Consistent marginals for a spin-(½, ½, ½, 1) Heisenberg strip with four sites, two triangles and one square per cell

Each cell n ∈ ℤ has spins aₙ, bₙ, cₙ and dₙ of lengths ½, ½, ½ and 1 (ħ = 1), and

H = Σₙ [aₙ·bₙ + aₙ·cₙ + 0.25 (aₙ·dₙ + cₙ·dₙ + cₙ·aₙ₊₁) + bₙ·cₙ + 0.5 dₙ·cₙ₊₁].

Bound the ground-state energy per cell, e, by requiring a cluster's density matrix to look translation invariant.

Gaps and percentages come from the printed, rounded numbers, unless stated otherwise.

On the consecutive sites d₁, a₂, b₂, c₂, d₂, a₃, b₃, c₃ (written d₁…c₃), sharing each term equally among its copies gives

K = (1/2) (a₂·b₂ + a₃·b₃ + a₂·c₂ + a₃·c₃ + b₂·c₂ + b₃·c₃) + (1/4) (a₂·d₂ + c₂·d₂ + c₂·a₃ + d₁·c₂ + d₂·c₃),

whose translates add up to H. The lowest sectors of K begin at −1.286 for total spin 0 (19 multiplets), −1.459403 for 1 (43) and −1.355 for 2 (40). So e ≥ −1.4595 (bounds are verified and rounded outwards). Averaged over translations, the true state has the same reduced density matrix (marginal) on d₁…c₂ and d₂…c₃, and minimizing ⟨K⟩ under that condition raises the bound to −1.3943. To see what matters, each row below requires one more operator to have the same mean on all its copies in the cluster. Each was picked for its gain and simplicity, from up to 13 tried at that step.

operator | copies' means in the previous optimal density matrix | e ≥ | part of the full gain so far | lost if only this row is dropped (from unrounded values)
bₙ·cₙ | −0.32, 0.09 | −1.4234 | 55% | 0.9%
dₙ·cₙ₊₁ | −0.81, −0.94 | −1.4175 | 64% | 2%
(dₙ·bₙ₊₁)(aₙ₊₁·cₙ₊₁) | 0.179, 0.120 | −1.4098 | 76% | 10%
dₙ·bₙ₊₁ | 0.18, 0.05 | −1.4058 | 82% | 2%
(dₙ·cₙ₊₁)(aₙ₊₁·bₙ₊₁) | 0.525, 0.604 | −1.4035 | 86% | 0.1%
aₙ·cₙ | 0.07, −0.02 | −1.3970 | 96% | 7%
{aₙ₊₁·dₙ, dₙ·bₙ₊₁} (anticommutator) | −0.791, −0.804 | −1.3959 | 98% | 2%

The multipliers of these conditions add terms that cancel between translates. Rounded, they give the certificate

K′ = 0.5 a₂·b₂ + 0.5 a₃·b₃ + 0.82 a₂·c₂ + 0.18 a₃·c₃ + 0.25 a₂·d₂ + 0.62 b₂·c₂ + 0.38 b₃·c₃ + 0.25 c₂·d₂ + 0.25 c₂·a₃ + 0.38 d₁·c₂ + 0.12 d₂·c₃ + 0.3 (d₁·b₂)(a₂·c₂) − 0.3 (d₂·b₃)(a₃·c₃) + 0.06 d₁·b₂ − 0.06 d₂·b₃ − 0.04 (d₁·c₂)(a₂·b₂) + 0.04 (d₂·c₃)(a₃·b₃) + 0.16 {a₂·d₁, d₁·b₂} − 0.16 {a₃·d₂, d₂·b₃}.

The lowest sectors of K′ begin at −1.305 for total spin 0, −1.396 for 1 and −1.3995 for 2. So e ≥ −1.3995. The last row's −1.3959 uses the multipliers before rounding, and the full −1.3943 uses all the conditions, in separate certificates.

Matrix-product states of bond dimension χ give e ≤ −1.183 (χ = 2), −1.367 (χ = 4), −1.3736 (χ = 8), −1.3756 (χ = 16) and −1.3757 (χ = 32). The best product state found has −0.8330, so the correlation energy is about 0.5427. The table's three lower bounds impose no condition, equal means for the terms of H, and equal marginals. The gap from the third to −1.3757 is given relative to the correlation energy.

best cluster tried of each length | states | no condition | terms of H | marginals | gap | time
c₁…d₂ | 144 | −1.461 | −1.4054 | −1.4054 | 5.5% | 0.1 s
c₁…a₃ | 288 | −1.470 | −1.405 | −1.402 | 4.8% | 0.1 s
d₁…c₃ | 576 | −1.4595 | −1.4057 | −1.3943 | 3.4% | 0.3 s
d₁…d₃ | 1728 | −1.397 | −1.391 | −1.386 | 1.9% | 0.8 s
c₁…d₃ | 3456 | −1.433 | −1.387 | −1.3822 | 1.2% | 3 s
a₁…c₃ | 4608 | −1.485 | −1.391 | −1.3826 | 1.3% | 4 s

Hence −1.3822 ≤ e ≤ −1.3757. The lower bound comes from the marginals on c₁…d₃, by a separate certificate that is not printed. On a₁…c₃, operators outside H close 55% of the gap left at −1.391.

uncertified mean (a selection) | optimum on 8 spins | on 11 | trial state
aₙ·bₙ | −0.615 | −0.626 | −0.644
aₙ·cₙ | 0.052 | 0.060 | 0.065
aₙ·dₙ | −0.487 | −0.431 | −0.408
bₙ·cₙ | −0.157 | −0.160 | −0.149
cₙ·dₙ | −0.364 | −0.404 | −0.414
cₙ·aₙ₊₁ | −0.134 | −0.072 | −0.038
dₙ·cₙ₊₁ | −0.856 | −0.860 | −0.863
(dₙ·bₙ₊₁)(aₙ₊₁·cₙ₊₁) | 0.166 | 0.169 | 0.177

With coefficient g on O = dₙ·cₙ₊₁, equal marginals within a₁…c₃ and freshly optimized trial states with χ ≤ 16 give:

g | e ≥ | e ≤ | product state | gap | ⟨O⟩ at the optimum | in the trial state
0.25 | −1.1911 | −1.1849 | −0.7089 | 1.3% | −0.620 | −0.608
0.5 | −1.3826 | −1.3756 | −0.8330 | 1.3% | −0.860 | −0.863
0.75 | −1.6082 | −1.6021 | −0.9577 | 0.95% | −0.933 | −0.936
1 | −1.8454 | −1.8399 | −1.0825 | 0.73% | −0.961 | −0.963
1.5 | −2.3326 | −2.3274 | −1.3323 | 0.52% | −0.983 | −0.983